Weighted clusters for the spin-1/2 Heisenberg model on a bond-depleted triangular lattice, J = (0.5, 0.5, 1, 0.5)

Spins 1/2 sit on an infinite triangular lattice with 1/3 of its bonds removed. Its 2D cell has four sites (A1, A2, B1, B2), and A2(−1,0) is A2 shifted by (−1,0) cells. Each cell's eight bonds form four symmetry classes:
class 1, J₁ = 0.5: A1–A2, A1–A2(−1,0) (making chains)
class 2, J₂ = 0.5: A1–B2, A2–B1(1,0) (making dimers)
class 3, J₃ = 1: A1–B1, A2–B2 (making dimers)
class 4, J₄ = 0.5: A1–B1(0,1), A2–B2(0,−1) (making dimers)
H = Σ J Sᵢ·Sⱼ counts each bond once, with ħ = 1. Bound the ground-state energy per site, e.

Bounds are rounded outwards (lower ones down, upper ones up). Gaps and percentages come from the printed numbers.

Let c₁, c₂, c₃, c₄ be the means of ⟨S·S⟩ over each class. Then e = 0.25 c₁ + 0.25 c₂ + 0.5 c₃ + 0.25 c₄. Adding angular momenta shows c₃ + c₄ ≥ −1 on a two-arm star (A1, B1, B1(0,1)) and c₁ + c₂ + c₃ ≥ −3/4 on a triangle (A1, A2, B2). Multiplying by 0.25 and 0.25 and summing gives e ≥ −0.4375.

Any state bounds e from above. These repeat a unit along the given cell vectors, perhaps with commuting or disjoint gates on top, so that interval arithmetic can evaluate them on the infinite lattice.
optimized unit | repeated by | e ≤
four unentangled spins | (1,0) (0,1) | −0.1979
four spins with 8 commuting gates exp(−iθSᶻSᶻ), one a bond, in local axes | (1,0) (0,1) | −0.375 + 10⁻⁶
one 16-site cluster | (2,1) (0,2) | −0.3818
one 16-site cluster joined by four 4-site gates | (2,1) (0,2) | −0.3849

For Anderson's cluster bound, spread one cell's total couplings, 1 for c₁, 1 for c₂, 2 for c₃ and 1 for c₄, over the matching terms in a cluster, to make an operator W. Averaged over its symmetry copies, ⟨W⟩ = 4e in the ground state, so e ≥ λ/4 for its lowest eigenvalue λ. The weights can be tuned, and other terms added with weights that cancel over equivalent places, since neither changes that average. These are five of 46 clusters tried with tuned weights, each the best trade-off of bound and simplicity in its size range, except V, picked as a weaker contrast:
I, A1 with its five neighbours: A1, A2(−1,0), B1, B2, A2, B1(0,1)
II, B1 with its three neighbours and four further sites: B1, A1, A2(−1,0), A1(0,−1), A2, B2(0,−1), B2, A2(0,−1)
III, B1 with its three neighbours and seven further sites: B1, A1, A2(−1,0), A1(0,−1), A2, B2(0,−1), B2, B2(−1,−1), A2(−1,−1), A2(0,−1), B1(0,−1)
IV, a pentagon with seven of its eight neighbours and one further site: A1, A2, B2(0,−1), A1(0,−1), B1, A2(−1,0), B2, A2(0,−1), A2(−1,−1), B1(0,−1), B1(1,0), B1(0,1), B2(−1,−1)
V, a class-4 bond with its six neighbours and five further sites: A1, B1(0,1), B2, A2, A2(−1,0), B1, A2(−1,1), A1(0,1), B2(−1,0), A2(0,1), A1(−1,0), B2(0,1), B2(−1,−1)

The table has certified lower bounds on e, with the number of free weights in brackets. The gap is from a row's best bound to the best trial state's energy, relative to that energy's magnitude, 0.3849.
cluster | sites | bonds by class | equal weights | tuned weights | added pair terms | added four-site terms | gap | seconds
I | 6 | 2+2+2+1 | −0.4833 | −0.4094 (3) | none free | none free | 6.4% | <0.1
II | 8 | 3+3+3+2 | −0.4306 | −0.4061 (7) | −0.4061 (9) | −0.4060 (12) | 5.5% | 0.2
III | 11 | 4+4+5+3 | −0.4090 | −0.4052 (12) | −0.4052 (28) | not run | 5.3% | 1
IV | 13 | 4+5+5+4 | −0.4169 | −0.3935 (14) | −0.3929 (42) | not run | 2.1% | 21
V | 13 | 5+5+5+4 | −0.4276 | −0.4052 (15) | −0.4051 (42) | not run | 5.2% | 34
On IV, tuned weights close 73% of the gap from −0.4169 and added pair terms 1.9%.

Number the sites of IV from 1 to 13. Each row's terms share its weight evenly.
for | terms | equal weight | mean in a ground state of that W | tuned weight
c₁ | 1–2 | 0.25 | −0.043 | 0.344
c₁ | 1–6 | 0.25 | 0.176 | 0.405
c₁ | 4–8 | 0.25 | −0.045 | 0.152
c₁ | 4–9 | 0.25 | 0.061 | 0.099
c₂ | 1–7 | 0.2 | 0.003 | 0.378
c₂ | 2–11 | 0.2 | −0.279 | 0
c₂ | 3–4 | 0.2 | 0.035 | 0.164
c₂ | 5–6 | 0.2 | −0.494 | 0.379
c₂ | 9–10 | 0.2 | −0.107 | 0.079
c₃ | 1–5 | 0.4 | −0.361 | 1.481
c₃ | 2–7 | 0.4 | −0.634 | 0.1
c₃ | 3–8 | 0.4 | −0.718 | 0.062
c₃ | 4–10 | 0.4 | −0.676 | 0.354
c₃ | 9–13 | 0.4 | −0.657 | 0.003
c₄ | 1–12 | 0.25 | −0.604 | 0.399
c₄ | 2–3 | 0.25 | −0.154 | 0.034
c₄ | 4–5 | 0.25 | −0.227 | 0.566
c₄ | 6–13 | 0.25 | −0.289 | 0.001
Equal weights let c₃ be −0.718 on 3–8 but −0.361 on the equivalent 1–5. Tuning gives these two terms the weights 0.062 and 1.5, and both means become −0.686 in a mixture of the tuned W's lowest states. For total Sᶻ = 1/2, 3/2, 5/2, 7/2, 9/2, W's lowest levels are −1.5737, −1.5736, −1.5736, −1.5696, −1.5447, and no other sector goes below the least of them. With these rounded weights, interval Cholesky factorization proves W ≥ −1.5738, so e ≥ −0.3935.

That optimum still tells apart operators that the lattice makes equivalent. Added terms equalize the set below, the best of up to four tried, using three of the 28 further free weights.
added terms | mean beforehand | weight
S·S on 1–3 | −0.008 | 0.025
S·S on 5–9 | −0.028 | −0.014
S·S on 6–12 | −0.141 | −0.011
S·S on 8–11 | −0.046 | 0
The 18 earlier weights are now 0.331, 0.402, 0.148, 0.119, 0.336, 0, 0.148, 0.413, 0.103, 1.482, 0.091, 0.057, 0.369, 0.001, 0.406, 0.033, 0.56, 0.001. With this rounding, W ≥ −1.5730, so e ≥ −0.3933, a gain of 0.0002. The table's −0.3929 comes from a separate certificate, with all 42 free weights tuned to seven decimals.

The best lower bound is the table's entry for IV with added pair terms, whose certificate isn't printed. So −0.3929 ≤ e ≤ −0.3849, which is 0.1870 to 0.1950 below the unentangled state's −0.1979. Diagonalizing 20 sites with periods (2,−1) (1,2) gives an uncertified −0.3893.
uncertified mean | optimum of cluster IV | best trial state | difference × coefficient in e
c₁ | −0.0026 | −0.0016 | 0.0003
c₂ | −0.0154 | −0.0005 | 0.0037
c₃ | −0.6902 | −0.7275 | −0.0187
c₄ | −0.1731 | −0.0829 | 0.0226
The last column adds up to 0.0079, which differs from cluster IV's gap of 0.0080 owing to rounding.

Retuning cluster IV, without added terms, at other values of J₂ gives these bounds, beside its uncertified means:
J₂ | e ≥ | c₁ | c₂ | c₃ | c₄
−0.1 | −0.4222 | −0.19 | 0.15 | −0.62 | −0.22
0.1 | −0.4083 | −0.15 | 0.13 | −0.65 | −0.20
0.3 | −0.3976 | −0.10 | 0.09 | −0.68 | −0.18
0.7 | −0.4048 | 0.11 | −0.18 | −0.62 | −0.23
0.9 | −0.4312 | 0.16 | −0.35 | −0.49 | −0.27
1.3 | −0.5304 | 0.15 | −0.61 | −0.26 | −0.18
Used as a trial state at another J₂, the original ground state has energy e + (0.5 c₂)(J₂ − 0.5), which can't be below that row's bound. Since e ≤ −0.3849, J₂ = 0.7 gives c₂ ≥ (−0.4048 + 0.3849)/0.1 ≥ −0.199 and J₂ = 0.1 gives c₂ ≤ (−0.4083 + 0.3849)/(−0.2) ≤ 0.117.